Quantum free energy of a fourfold warped Mexican hat at T = 1/3

With ħ and Boltzmann's constant 1, H = (p_x² + p_y²)/2 + V on the whole plane, and V = −(1/2)x² − (1/2)y² + (x² + y²)² + (1/2)x²y². Bound F = −T ln Z, where Z = tr e^(−H/T).

Bounds are rounded outwards (lower ones down, upper ones up), and the gaps between them come from the printed numbers, unless stated otherwise.

Expanded, V = x⁴ + (5/2)x²y² + y⁴ − (1/2)x² − (1/2)y².

Take a Gaussian state centred at 0 with covariances [3/11, 0; 0, 3/11] in position and [12/13, 0; 0, 12/13] in momentum. By Wick, ⟨x⁴⟩ = 27/121, ⟨x²y²⟩ = 9/121, ⟨y⁴⟩ = 27/121, ⟨x²⟩ = 3/11 and ⟨y²⟩ = 3/11, so ⟨H⟩ = 12/13 + 27/121 + 45/242 + 27/121 − 3/22 − 3/22 = 4035/3146. The covariances' product has eigenvalues (n + ½)² = 36/143, 36/143, and those Bose occupations give the entropy S = Σ[(n + 1)ln(n + 1) − n ln n] ≈ 0.0257. Any state has ⟨H⟩ − TS ≥ F (Gibbs–Bogoliubov), so F ≤ 1.2741.

Oscillator states |n,m⟩ of frequencies 11/6 and 11/6 have ⟨H⟩ = (54/121)n² + (90/121)nm + (54/121)m² + (193/132)n + (193/132)m + 1853/1452, whose lowest values are 1.276, 3.185, 3.185, 5.837, 5.986, 5.986. By Peierls's inequality their Boltzmann factors sum to at most Z, so all those with n, m ≤ 17 together give F ≤ 1.2741.

From below, V = x² + y² − 9/16 + P with P = (x² + y² − 3/4)² + (1/2)(xy)² ≥ 0. Dropping P lowers every level, and leaves a harmonic well with floor −9/16 and ω² = 2, 2. The floor plus Σ T ln(2 sinh(ω/2T)), about −0.56250 + 0.70228 + 0.70228, gives F ≥ 0.8420.

Golden–Thompson, tr e^(A+B) ≤ tr e^A e^B, puts F above its classical value: Z ≤ (T/2π) ∫e^(−V/T). The first factor is 0.053052, and interval arithmetic puts the integral at most 2.697111, so F ≥ 0.6481.

Jensen's inequality for paths about their centroid (Feynman–Hibbs) smears V with variance 1/(12T) = 1/4 into x⁴ + (5/2)x²y² + y⁴ + (13/8)x² + (13/8)y² + 9/32. The same formula then bounds Z from below, with an integral of at least 0.2314, so F ≤ 1.4667.

Another split, picked for its gap in a larger basis, is V = (7/2)x² + (7/2)y² − 4 + P with P = (x² + y² − 2)² + (1/2)(xy)². Now keep P, and let Π project on the harmonic well's states of few quanta. The levels of ΠHΠ bound F from above. Replacing P by the smaller PΠ(ΠPΠ)⁻¹ΠP (Bazley–Fox) bounds it from below, and changes only finitely many harmonic levels, so the rest sum exactly. Gaps are relative to the estimated mean energy above V's minimum, Δ ≈ 1.32.
quanta | states | F ≥ | F ≤ | gap/Δ | time
1 | 3 | 1.158 | 1.434 | 21% | <0.01 s
2 | 6 | 1.2357 | 1.2443 | 0.65% | <0.01 s
4 | 15 | 1.2375 | 1.2399 | 0.18% | <0.01 s
6 | 28 | 1.23781 | 1.23806 | 0.019% | 0.01 s
8 | 45 | 1.237866 | 1.237885 | 0.0014% | 0.02 s
12 | 91 | 1.2378689 | 1.2378694 | 3.8×10⁻⁵% | 0.04 s
With 15 states the first levels lie in [1.240, 1.243], [3.00, 3.04], [3.00, 3.04], [5.05, 5.12], [5.17, 5.25], [5.54, 5.65]. With the first split, 45 states would leave an unrounded gap of 0.11% of Δ.

These are the bounds on F over a range of temperatures, with each simple method's parameters chosen anew.
T | harmonic: F ≥ | classical: F ≥ | 91 states | Gaussian: F ≤ | Peierls: F ≤ | Hibbs: F ≤
2/3 | 0.690 | 0.720 | [1.149, 1.150] | 1.202 | 1.196 | 1.203
1/3 | 0.842 | 0.648 | [1.237, 1.238] | 1.275 | 1.275 | 1.467
1/6 | 0.851 | 0.451 | [1.241, 1.242] | 1.277 | 1.277 | 2.563
1/12 | 0.852 | 0.274 | [1.241, 1.242] | 1.277 | 1.276 | 8.146